Raising a lower bound a few operators at a time: one C–H σ bond and one lone pair of [H₃C···H···CN]⁻ with H1 1.78 Å from C2 and 1.10 Å from C6

The reacting complex [H₃C···H···CN]⁻, with H1 1.78 Å from C2 and 1.10 Å from C6, in a straight line. We keep 4 electrons in 3 localized RHF/cc-pVDZ orbitals, and freeze the other 20. Filled in the mean field: 1 = σ(H1–C6), 2 = sp(C2). Empty: 3 = σ*(H1–C6).

Let a_p and b_p remove an up and a down electron from orbital p, and E_pq = a_p†a_q + b_p†b_q. Then H = Σ h_pq E_pq + ½ Σ (pq|rs) (E_pq E_rs − δ_qr E_ps) is defined by these rounded integrals, with h_pq = h_qp and (pq|rs) = (qp|rs) = (rs|pq). Any others are set to zero. That can drop small repulsion integrals, apart from their mean field, which we add to h. With that and the rounding, this H is only a model of the active space. Energies are in millihartree.
h11 = −1826, h22 = −1255, h33 = −875, h12 = −115, h13 = −74, h23 = −100
(11|11) = 709, (11|22) = 300, (11|33) = 621, (22|22) = 551, (22|33) = 396, (33|33) = 656
(12|12) = 10, (13|13) = 132, (23|23) = 64
(11|12) = −2, (11|13) = −39, (11|23) = 98, (22|12) = 16, (22|13) = 60, (22|23) = −62, (33|12) = 21, (33|13) = 47, (33|23) = 80
(12|13) = 33, (12|23) = 8, (13|23) = 6

E₀ is the lowest energy of this finite-basis H for N↑ = 2 up and N↓ = 2 down electrons. Write u_p = a_p†a_p and d_p = b_p†b_p for the occupations. ⟨H⟩ is linear in the moments, the expectation values of normal-ordered products, which make up the reduced density matrices (RDMs). As H is real, we can take the state to be real, so that a product and its adjoint have the same moment. We also average every state over exchanging up and down, so that ⟨d1⟩ = ⟨u1⟩ and so on. Minimizing ⟨H⟩ over all values of the moments that meet a chosen set of necessary conditions is a semidefinite program, and gives a lower bound (the variational 2-RDM method, or bootstrap).

The N-representability conditions that we impose are:
- Sum rules: ⟨(N↑ − 2)X⟩ = ⟨(N↓ − 2)X⟩ = 0, where X is 1, a_p†a_q or b_p†b_q.
- Products of occupations have the moments of some probability distribution over determinants. Any other moment has the box bounds ±0.5.
- The square O†O has ⟨O†O⟩ ≥ 0 for every real combination O of the operators in a chosen basis, so that their moment matrix ⟨A†B⟩ is positive semidefinite. It has a block for each way of changing N↑ and N↓, up to exchanging them: a†a (with b†b and 1), a†b, aa, ba, a†a†, a†b†, a and a†. Complete blocks give the P (pair), Q (hole pair) and G (particle–hole) conditions. With only two holes, Q alone would already be exact.

This H is small enough to diagonalize, so we do that first. To make a trial state, we take the main kets of the exact lowest state, and optimize and round their amplitudes. This trial state, which we don't normalize, gives an upper bound. In its kets, pq creates the singlet pair a_p†b_q† + a_q†b_p†, and pp creates a_p†b_p†.
ψ = 100|11 22⟩ − 6|22 33⟩ − 3|11 33⟩
Its energy is U ≈ −3732.233, and its correlation energy, counted from its first ket, is 10.2. The orbitals hold 1.99, 2.00 and 0.01 electrons. By the gap we mean U minus the lower bound, and by a gain or loss a rise or fall of the lower bound. We also solve with complete blocks beforehand, and use that bound and E₀ to judge our progress and decide when to stop.

We start with an empty basis. The bound is then −5209.

At each step we look for single operators or small groups that would rule out the current minimizer, and shortlist them, mainly by cheap estimates that use ψ. We try each candidate by solving again, and keep the one that raises the bound most per operator. Those that we show or work through are picked afterwards: the winner, and a sample that favours large gains and violations. Choices are made before rounding, and ties or very near ties are broken arbitrarily. Gains, losses and computed bounds follow from the rounded gaps, so a very small gain or loss shows as zero. Moments, matrix entries, weights and other diagnostics are each rounded from unrounded values, so they can disagree in the last digits, or show as zero when small. Numbers are computed in floating point unless they are called proved. Proved bounds are rounded outwards, and the windows between them come from the printed numbers, as do percentages. By the minimizer we mean the optimal moments, taken near their analytic centre if they aren't unique.

The dual solution is a certificate: it writes ⟨H⟩ as the bound plus nonnegative terms, such as weighted squares. A term's slack is its value in ψ, so the slacks add up to the gap and show where the bound, or ψ, falls short. In a tight certificate, an operator's square can therefore have a large weight only if the operator nearly annihilates ψ. A certificate's split into squares isn't unique, so squares that we quote in different places can come from different splits. In tables, O combines the new operators, and perhaps some already in the basis, so that its square has a negative average at the minimizer.

Step 1. The gap is 1477. We try 22 candidates, and show 10.
The off-diagonal moments that lower the minimizer's energy most, relative to ψ, are ⟨a1†a2⟩ = 0.5 (0.00 in ψ; coefficient −460 in ⟨H⟩, counting every term with this moment), ⟨d1a2†a3⟩ = −0.5 (0.00 in ψ; coefficient 392 in ⟨H⟩) and ⟨d3a2†a3⟩ = −0.5 (0.00 in ψ; coefficient 320 in ⟨H⟩).
add | O | ⟨O†O⟩ | in ψ | gain
a1†a3, b1†b3 | a1†a3 + b1†b3 | −1.0 | 0.01 | 132
a2†a3, d3 | a2†a3 + d3 | −1.0 | 0.01 | 125
a1†b1, a1†b3, a2†b2 | a1†b1 + a1†b3 − 0.9 a2†b2 | −3.3 | <0.01 | 268
a1†b1, a2†b2, a2†b3 | a2†b2 + a2†b3 − 0.9 a1†b1 | −3.3 | <0.01 | 485
a2†b2, a2†b3 | a2†b2 + a2†b3 | −1.5 | <0.01 | 409
b3a1, b1a3 | b3a1 + b1a3 | −1.0 | <0.01 | 132
b3a2, b2a3, b3a3 | b3a2 + b2a3 + b3a3 | −3.0 | 0.01 | 189
b2a3, b3a3 | b2a3 + b3a3 | −1.0 | 0.01 | 125
a1†b1†, a1†b3† | a1†b1† − a1†b3† | −1.5 | <0.01 | 242
a2†b1†, a3†b1† | a2†b1† + a3†b1† | −0.50 | 0 | 159
We keep a2†b2 and a2†b3. Since a2†b3 puts an electron into the nearly full sp(C2), it nearly annihilates ψ, and its square averages to only 0.0009 there. The new certificate has a2†b3 in the square of a2†b3 + 0.38 a2†b2, with weight 829.

Step 2. The gap is 1068. We try 22 candidates, and show 8.
Terms with most slack, taking at most one from each block: 264(0.5 + ⟨a1†b3†b1a3⟩) has 132; 264(0.5 + ⟨a1†b1†b3a3⟩) has 116; 200(0.5 − ⟨d1a1†a3⟩) has 100.
Off the diagonal, the energy is lowered most by ⟨a1†a2⟩ = 0.5 (0.00 in ψ; coefficient −460 in ⟨H⟩), ⟨d1a2†a3⟩ = −0.5 (0.00 in ψ; coefficient 392 in ⟨H⟩), ⟨a1†b3†b1a3⟩ = −0.5 (0.00 in ψ; coefficient 264 in ⟨H⟩) and ⟨d2a1†a3⟩ = −0.5 (0.00 in ψ; coefficient 240 in ⟨H⟩).
The minimizer has ⟨a1†b2†b1a2⟩ = −0.5 (0.00 in ψ; coefficient 20 in ⟨H⟩), ⟨u1⟩ = 1, ⟨u2⟩ = 1, ⟨u1d1⟩ = 1 and ⟨u2d2⟩ = 1. For O = a1†b1 − a2†b2,
⟨O†O⟩ = [⟨u1⟩ − ⟨u1d1⟩] + [⟨u2⟩ − ⟨u2d2⟩] + 2⟨a1†b2†b1a2⟩ = 0.00 + 0.00 − 1.00 = −1.00, against 0 in ψ.
Adding a1†b1 would constrain ⟨a1†b2†b1a3⟩ and ⟨a1†b2†b1a2⟩, whose box-bound terms have slack 66 + 10 = 76. It gains 76.
Other candidates:
add | O | ⟨O†O⟩ | in ψ | gain
a1†a3, b1†b3 | a1†a3 + b1†b3 | −1.0 | 0.01 | 132
a1†b1, a1†b3 | a1†b1 + a1†b3 | −1.5 | <0.01 | 334
a1†b1, a1†b3, a3†b3 | a1†b1 + a1†b3 − 0.9 a3†b3 | −3.3 | <0.01 | 590
a1†b1, a3†b1 | a1†b1 − a2†b2 + 0.6 a3†b1 | −1.8 | 0.36 | 199
a3†b1 | a2†b2 − 0.4 a3†b1 | −0.24 | 0.16 | 28
a3†b3 | a2†b2 − a3†b3 | −1.0 | 0 | 98
a1†b3†, a3†b1† | a1†b3† + a3†b1† | −1.0 | 0 | 132
We keep a1†b1, a1†b3 and a3†b3. Since a1†b3 puts an electron into the nearly full σ(H1–C6), it nearly annihilates ψ, and its square averages to only 0.0036 there. The new certificate has a1†b3 in the square of a1†b3 + 0.31 a1†b1 + 0.04 a3†b3 − 0.025 a2†b2 + …, with weight 643, and its cross terms with a1†b3 supply all of the coefficient 32 of ⟨a1†b2†b3a2⟩ in ⟨H⟩.

Step 3. The gap is 478. We try 22 candidates, and show 8.
Terms with most slack: 264(0.5 + ⟨a1†b1†b3a3⟩) has 116; 132(0.5 + ⟨a1†b1†b3a2⟩) has 66.
Off the diagonal, the energy is lowered most by ⟨a1†a2⟩ = 0.5 (0.00 in ψ; coefficient −460 in ⟨H⟩), ⟨d1a2†a3⟩ = −0.5 (0.00 in ψ; coefficient 392 in ⟨H⟩), ⟨a1†a3⟩ = 0.5 (0.00 in ψ; coefficient −296 in ⟨H⟩) and ⟨u1a2†a3⟩ = −0.5 (0.00 in ψ; coefficient 260 in ⟨H⟩).
The minimizer has ⟨a1†b1†b3a3⟩ = −0.5 (−0.06 in ψ; coefficient 264 in ⟨H⟩), ⟨u1⟩ = 1, ⟨u3⟩ = 0 and ⟨u1u3⟩ = 0. For O = a1†a3 + 0.4 b3†b1,
⟨O†O⟩ = [⟨u3⟩ − ⟨u1u3⟩] + 0.16[⟨u1⟩ − ⟨u1u3⟩] + 0.8⟨a1†b1†b3a3⟩ = 0.00 + 0.16 − 0.40 = −0.24, against 0.12 in ψ.
Adding a1†a3 and b3†b1 would constrain ⟨a1†b1†b3a3⟩, whose box-bound term has slack 116. They gain 122.
Other candidates:
add | O | ⟨O†O⟩ | in ψ | gain
a2†a1, d1, b1†b3 | a2†a1 + b1†b3 − 0.6 d1 | −1.8 | 0.36 | 163
a3†a1, b1†b3 | b1†b3 + 0.4 a3†a1 | −0.24 | 0.12 | 122
a1†b2 | a1†b2 + a2†b2 | −1.0 | <0.01 | 200
a2†b1 | a1†b1 + a2†b1 | −1.0 | <0.01 | 250
a3†b2 | a1†b3 + a2†b2 − 0.7 a3†b2 | −0.91 | 0.49 | 76
a1†b1†, a3†b3† | a1†b1† + 0.4 a3†b3† | −0.24 | 0.12 | 124
a1†b3†, a3†b2† | a1†b3† + a3†b2† | −1.0 | 0 | 12
We keep a2†b1, which moves an electron from σ(H1–C6) to sp(C2) and flips its spin. The new certificate has a2†b1 in the square of a2†b1 + 0.47 a1†b1 + 0.37 a2†b2 − 0.18 a1†b3 + …, with weight 367, and its cross terms with a2†b1 supply all of the coefficient 132 of ⟨a1†b1†b3a2⟩ in ⟨H⟩.

Step 4. The gap is 227.8. We try 22 candidates, and show 10.
Terms with most slack: 264(0.5 + ⟨a1†b1†b3a3⟩) has 116; 128(0.5 + ⟨a2†b2†b3a3⟩) has 60.
Off the diagonal, the energy is lowered most by ⟨d1a2†a3⟩ = −0.5 (0.00 in ψ; coefficient 392 in ⟨H⟩), ⟨a1†a3⟩ = 0.5 (0.00 in ψ; coefficient −296 in ⟨H⟩) and ⟨u1a2†a3⟩ = −0.5 (0.00 in ψ; coefficient 260 in ⟨H⟩).
The minimizer has ⟨a1†a3⟩ = 0.5 (0.00 in ψ; coefficient −296 in ⟨H⟩), ⟨a1†b1†b3a3⟩ = −0.5 (−0.06 in ψ; coefficient 264 in ⟨H⟩), ⟨u1⟩ = 1, ⟨u3⟩ = 0, ⟨u1d1⟩ = 1, ⟨u1d3⟩ = 0 and ⟨d1a1†a3⟩ = 0.5. For O = a1†b1 − a1†b3 + 0.7 a3†b1,
⟨O†O⟩ = [⟨u1⟩ − ⟨u1d1⟩] + [⟨u3⟩ − ⟨u1d3⟩] + 0.49[⟨u1⟩ − ⟨u1d3⟩] − 2[⟨a1†a3⟩ − ⟨d1a1†a3⟩] − 1.4⟨d1a1†a3⟩ + 1.4⟨a1†b1†b3a3⟩ = 0.00 + 0.00 + 0.49 + 0.00 − 0.70 − 0.70 = −0.91, against 0.41 in ψ.
Adding a3†b1 would constrain ⟨a1†b1†b3a3⟩, ⟨a1†b2†b3a3⟩, ⟨d1a2†a3⟩, ⟨a1†a3⟩ and ⟨d1a1†a3⟩, whose box-bound terms have slack 116 + 12 + 1 + 1 + 1 = 131. It gains 139.7.
Other candidates:
add | O | ⟨O†O⟩ | in ψ | gain
a1†a2, b2†b3 | a1†a2 + b2†b3 | −1.0 | <0.01 | 16.0
a3†a1, b1†b3 | b1†b3 + 0.4 a3†a1 | −0.24 | 0.12 | 121.7
a1†b2 | a1†b2 − a2†b1 | −1.0 | 0.01 | 26.0
a1†b2, a3†b1, a3†b2 | a2†b1 − 0.9 a1†b2 − 0.5 a3†b2 − 0.3 a3†b1 | −1.8 | 0.35 | 226.1
a3†b2 | a1†b3 + a2†b1 − 0.7 a3†b2 | −0.91 | 0.49 | 91.3
b1a1, b3a3 | b3a3 + 0.4 b1a1 | −0.24 | 0.12 | 115.9
b2a2, b3a3 | b3a3 + 0.4 b2a2 | −0.24 | 0.14 | 60.2
a1†b1†, a2†b2†, a3†b3† | a1†b1† + a2†b2† + 0.6 a3†b3† | −1.8 | 0.26 | 194.8
a2†b2†, a3†b1† | a2†b2† + a3†b1† | −1.0 | <0.01 | 16.0
We keep a3†b1, which moves an electron from σ(H1–C6) to σ*(H1–C6) and flips its spin. To see why a1†b3 and a3†b1 go together, note that a1†b3|22 33⟩ = −a3†b1|11 22⟩. These kets have amplitudes −6 and 100 in ψ, so they cancel in a1†b3 − 0.06 a3†b1. Its square averages to 0 in ψ, against 0.0036 for a1†b3 alone. The new certificate has a3†b1 in the square of a1†b3 + 0.19 a3†b3 + 0.17 a1†b1 − 0.06 a3†b1 + …, with weight 2081, and its cross terms with a3†b1 supply all of the coefficient 264 of ⟨a1†b1†b3a3⟩ in ⟨H⟩.

Step 5. The gap is 88.1. We try 22 candidates, and show 8.
Terms with most slack: 128(0.5 + ⟨a2†b2†b3a3⟩) has 60; 32(0.5 + ⟨a1†b3†b2a2⟩) has 16.
Off the diagonal, the energy is lowered most by ⟨a2†b2†b3a3⟩ = −0.5 (−0.03 in ψ; coefficient 128 in ⟨H⟩), ⟨a1†b3†b2a2⟩ = −0.5 (0.00 in ψ; coefficient 32 in ⟨H⟩) and ⟨a1†b1†b2a2⟩ = −0.5 (0.00 in ψ; coefficient 20 in ⟨H⟩).
The minimizer has ⟨a1†b1†b2a2⟩ = −0.5 (0.00 in ψ; coefficient 20 in ⟨H⟩), ⟨a1†b3†b2a2⟩ = −0.5 (0.00 in ψ; coefficient 32 in ⟨H⟩), ⟨u1⟩ = 1.00, ⟨u2⟩ = 1.00, ⟨u3⟩ = 0.00, ⟨u1u2⟩ = 1.00, ⟨u2u3⟩ = 0.00, ⟨a1†a3⟩ = 0.01 and ⟨u2a1†a3⟩ = 0.01. For O = a1†a2 + 0.7 b2†b1 + 0.7 b2†b3,
⟨O†O⟩ = [⟨u2⟩ − ⟨u1u2⟩] + 0.49[⟨u1⟩ − ⟨u1u2⟩] + 0.49[⟨u3⟩ − ⟨u2u3⟩] + 1.4⟨a1†b1†b2a2⟩ + 1.4⟨a1†b3†b2a2⟩ + 0.98[⟨a1†a3⟩ − ⟨u2a1†a3⟩] = 0.00 + 0.00 + 0.00 − 0.70 − 0.70 + 0.00 = −1.40, against 0.01 in ψ.
Adding a1†a2, b2†b1 and b2†b3 would constrain ⟨a1†b3†b2a2⟩ and ⟨a1†b1†b2a2⟩, whose box-bound terms have slack 16 + 10 = 26. They gain 25.9.
Other candidates:
add | O | ⟨O†O⟩ | in ψ | gain
a1†a2, b2†b1 | a1†a2 + b2†b1 | −1.0 | 0.01 | 9.9
a2†a3, b1†b2, b3†b2 | a2†a3 + 0.9 b1†b2 + 0.3 b3†b2 | −1.1 | 0.08 | 71.2
a3†a2, b2†b3 | b2†b3 + 0.4 a3†a2 | −0.24 | 0.14 | 55.2
a1†b2 | a1†b2 − a2†b1 | −1.0 | 0.01 | 26.0
a3†b2 | a2†b1 − 0.4 a3†b2 | −0.24 | 0.16 | 75.4
b2a2, b3a3 | b3a3 + 0.4 b2a2 | −0.24 | 0.14 | 52.7
a2†b2†, a3†b3† | a2†b2† + 0.4 a3†b3† | −0.24 | 0.14 | 61.0
We keep a3†b2, which moves an electron from sp(C2) to σ*(H1–C6) and flips its spin. Note that a2†b3|11 33⟩ = −a3†b2|11 22⟩. These kets have amplitudes −3 and 100 in ψ, so they cancel in a2†b3 − 0.03 a3†b2. Its square averages to 0 in ψ, against 0.00090 for a2†b3 alone. The new certificate has a3†b2 in the square of a2†b3 + 0.35 a2†b2 + 0.25 a2†b1 − 0.07 a3†b2 + …, with weight 978, and its cross terms with a3†b2 supply all of the coefficient 128 of ⟨a2†b2†b3a3⟩ in ⟨H⟩.

Step 6. The gap is 12.70. We try 22 candidates.
Terms with most slack: 20(0.5 + ⟨a1†b1†b2a2⟩) has 10.0.
Off the diagonal, the energy is lowered most by ⟨a1†b1†b2a2⟩ = −0.5 (0.00 in ψ; coefficient 20 in ⟨H⟩), ⟨a2†b2†b3a3⟩ = −0.064 (−0.030 in ψ; coefficient 128 in ⟨H⟩), ⟨a2†a3⟩ = 0.008 (0.000 in ψ; coefficient −400 in ⟨H⟩) and ⟨a1†a3⟩ = 0.011 (0.000 in ψ; coefficient −296 in ⟨H⟩).
As a check, we then solve for each operator not yet in block a†b, with these gains: a1†b2 → 10.99.
The best of these is also the best of our candidates. We keep a1†b2, which moves an electron from sp(C2) to σ(H1–C6) and flips its spin.

If a square averages to −v at the minimizer, forcing it up to zero should raise the bound by about kv²/2, where k is its stiffness. A new operator often gains more than that, since it allows other squares too. One extra solve gives the stiffness of every square: 1/k = gᵀ(∇²Φ)⁻¹g, where g is the gradient of that average with respect to the independent moments, and Φ = −μ Σ log det is the interior-point solver's barrier, summed over the blocks and scalar inequalities, at the central path's point with μ = gap/200. These estimates can be a poor guide, so we leave them out at steps where box bounds account for much of the gap, and out of a step's table, or its set of worked examples, if that has an estimate far above the gap.

Step 7. The gap is 1.705. We try 22 candidates, and show 9.
Terms with most slack: the square of a2†b1 − 0.55 a2†b3 + 0.48 a1†b3 − 0.42 a3†b3 + … with weight 406 has 0.89.
The minimizer has ⟨u3⟩ = 0.0071 (0.0045 in ψ) and ⟨a1†a2⟩ = 0.0009 (0.0000 in ψ; coefficient −460 in ⟨H⟩). For A = a3†b1† and B = a3†b2†,
⟨A†A⟩ = 1 − ⟨u1⟩ − ⟨u3⟩ + ⟨u1d3⟩ = 0
⟨A†B⟩ = −⟨a1†a2⟩ + ⟨d3a1†a2⟩ = −0.0011, ⟨B†B⟩ = 1 − ⟨u2⟩ − ⟨u3⟩ + ⟨u2d3⟩ = 0.0002
So O = A + 0.9B has ⟨O†O⟩ = −0.0018, against 0 in ψ.
Adding a3†b1† and a3†b2† would give the enlarged matrix the lowest eigenvalue −0.0010, whose eigenvector's square has stiffness 670000, which suggests a gain of 0.34. They gain 0.243.
Other candidates:
add | lowest eigenvector of the enlarged matrix | eigenvalue −v | eigenvector's square in ψ | k | kv²/2 | gain
a3†a1, b1†b3, b2†b3 | b1†b3 + 0.3 b2†b3 + 0.06 a3†a1 | −0.00031 | 0.00011 | 2400000 | 0.12 | 0.137
a1†b1†, a2†b2†, a3†b3† | 0.7 a2†b2† + 0.7 a1†b1† + 0.08 a3†b3† | −0.0061 | 0.00035 | 96000 | 1.8 | 1.614
a1†b1†, a3†b3† | a1†b1† + 0.06 a3†b3† | −0.0027 | 0.00002 | 280000 | 1.0 | 1.456
a1†b3†, a3†b1† | 0.7 a1†b3† + 0.7 a3†b1† | −0.00036 | 0 | 770000 | 0.050 | 0.046
a2†b2†, a3†b1† | 0.7 a2†b2† − 0.7 a3†b1† | −0.00029 | 0.00045 | 700000 | 0.029 | 0.033
a2†b2†, a3†b2† | 0.8 a2†b2† − 0.6 a3†b2† | −0.00026 | 0.00056 | 1000000 | 0.034 | 0.040
a2†b2†, a3†b3† | a2†b2† + 0.05 a3†b3† | −0.0027 | 0.00050 | 280000 | 1.0 | 1.431
a2†b3†, a3†b2† | 0.7 a2†b3† + 0.7 a3†b2† | −0.00025 | 0 | 1200000 | 0.038 | 0.035
We keep a1†b1† and a3†b3†. Note that a1†b1†|22 33⟩ = a3†b3†|11 22⟩. These kets have amplitudes −6 and 100 in ψ, so they cancel in a1†b1† + 0.06 a3†b3†. Its square averages to 0 in ψ, against 0.0036 for a1†b1† alone. The new certificate has a3†b3† in the square of a1†b1† + 0.06 a3†b3†, with weight 1770, and its cross terms with a3†b3† supply 220 of the coefficient 264 of ⟨a1†b1†b3a3⟩ in ⟨H⟩.

With 11 operators added, the bound is −3732.482 and the gap is 0.249. We stop here, because little is left to gain in this way.

To judge what completing one block would gain, we can add up kv²/2 over the negative eigenvectors that it would have at the last minimizer:
block | lowest eigenvalue | Σ kv²/2 | gain
a†a | −0.00051 | 0.23 | 0.073
aa | 0.0012 | 0 | 0.000
ba | 0.0001 | 0 | 0.000
a†a† | 0 | 0 | 0.000
a†b† | −0.0032 | 0.40 | 0.158
Completing every block, which gives all of P, Q and G, would leave a gap of 0.091. Adding the T1 and T2 conditions as well, ⟨O†O + OO†⟩ ≥ 0 for every cubic O, would leave 0.091.

To see which of the first 6 choices still matter, we take each out of the final basis in turn:
operators | gain when added | loss if removed now
a2†b2, a2†b3 | 409 | 345
a1†b1, a1†b3, a3†b3 | 590 | 518
a2†b1 | 250 | 14.81
a3†b1 | 139.7 | 0.837
a3†b2 | 75.4 | 61.9
a1†b2 | 10.99 | 10.38

A cheaper search takes the candidate with the highest score per operator at each step, without trying the others. Let −v be the lowest eigenvalue that the candidate's block would have at the minimizer, and s the average in ψ of that eigenvector's square. From the same start, each score picks up to 11 operators, and stops sooner if it finds no candidate that fits. These are its picks, and the gap after each:
By the violation v: a1†b1, a1†b3 and a2†b2 → 1209; a2†b3 → 734; a3†b3 → 478; a1†b2 → 277.8; a3†b1 → 80.3; a2†b1 → 62.1; a3†b2 → 1.705; a2†b2† and a3†b3† → 0.274.
By the relative violation v/(v + s): a1†b1 and a2†b2 → 1467; a3†b3 → 1271; a2†b3 → 762; a2†b1 → 606; a1†b3 → 227.8; a1†b2 → 201.8; a3†b1 → 62.1; a3†b2 → 1.705; a1†b2† and a1†b3† → 1.701.
By their product v²/(v + s): a1†b1, a2†b2 and a2†b3 → 992; a1†b3 → 734; a3†b3 → 478; a2†b1 → 227.8; a1†b2 → 201.8; a3†b1 → 62.1; a3†b2 → 1.705; a1†b1† and a3†b3† → 0.249.
The search above left 0.249 after 11 operators.

For a proof in whole numbers, we take the conditions that we chose, and leave out operators or split blocks wherever that loses little. We then search for whole numbers near their sum-of-squares certificate for 40⟨H⟩, by lattice reduction and simulated annealing. Each Gram matrix Z below is given by its lower triangle. It is positive semidefinite, since in Gaussian elimination every pivot is positive, and so Σ Z_AB ⟨A†B⟩ ≥ 0.

a2†b3: 73876
a3†b3: 2110 43160
a1†b1: −2720 −5280 32889
a1†b3: 2306 0 6824 14614
a2†b2: 13769 −2560 −400 −673 13724
a2†b1: −1304 −737 6084 −2610 1910 2645
a1†b2: −691 257 −1923 288 811 −400 263
a3†b2: −2560 −163 80 −108 −462 51 24 89
a3†b1: −372 −240 −184 −901 33 219 −30 15 59
Pivots: 73876, 43100, 32161, 13061, 10868, 64, 6.8, 0.02, 0.004

a1†b1†: 70499
a3†b3†: 4379 272
Pivots: 70499, 0.001

Sum rules: (N↑ − 2)(2400 a1†a2 + 8320 a1†a3 + 10400 a2†a3 + 8002 b1†b2 + 7040 b1†b3 + 16694 b2†b3)
Subtract the averages of all these from 40⟨H⟩. For example, these coefficients of 40⟨H⟩ split as follows:
⟨a1†a2⟩: −18400 = 4 (a†b) − 18404 (sum rules)
⟨a1†a3⟩: −11840 = 10560 (a†b) − 22400 (sum rules)
⟨a2†a3⟩: −16000 = 27788 (a†b) − 43788 (sum rules)
⟨u1a2†a3⟩: 10400 = 10400 (sum rules)
⟨d1a1†a2⟩: −320 = −8322 (a†b) + 8002 (sum rules)
⟨d1a1†a3⟩: −6240 = −13280 (a†b) + 7040 (sum rules)
⟨d1a2†a3⟩: 15680 = −1014 (a†b) + 16694 (sum rules)
⟨a1†b1†b2a2⟩: 800 = 800 (a†b)
⟨a1†b1†b3a3⟩: 10560 = 1802 (a†b) + 8758 (a†b†)
⟨a2†b2†b3a3⟩: 5120 = 5120 (a†b)
The part of the remainder that has only occupations is −70771 − 40675⟨u1⟩ − 114476⟨u2⟩ − 201106⟨u3⟩ + 23200⟨u1u2⟩ + 39120⟨u1u3⟩ − 9250⟨u1d1⟩ + 26908⟨u1d2⟩ + 64353⟨u1d3⟩ + 26560⟨u2u3⟩ + 35764⟨u2d2⟩ + 105645⟨u2d3⟩ + 69128⟨u3d3⟩.
Its values on determinants, each averaged with its image under the exchange of up and down, are −149300 on u1u2d1d2, −149256 on u2u3d2d3, −149201 on u1u3d1d3, −149031.5 on u1u3d2d3, −148874 on u1u2d1d3 and −147040.5 on u1u2d2d3.
Every other moment cancels.
So E₀ ≥ −149300/40. The computed bound was −3732.482, so this shorter proof gives up 0.018.

With the trial state, we have proved −3732.500 ≤ E₀ ≤ −3732.233, a window of 0.267, or 2.6% of ψ's correlation energy. Our earlier diagonalization gave E₀ ≈ −3732.325, so the lower bound is off by 0.175 and the upper by 0.092.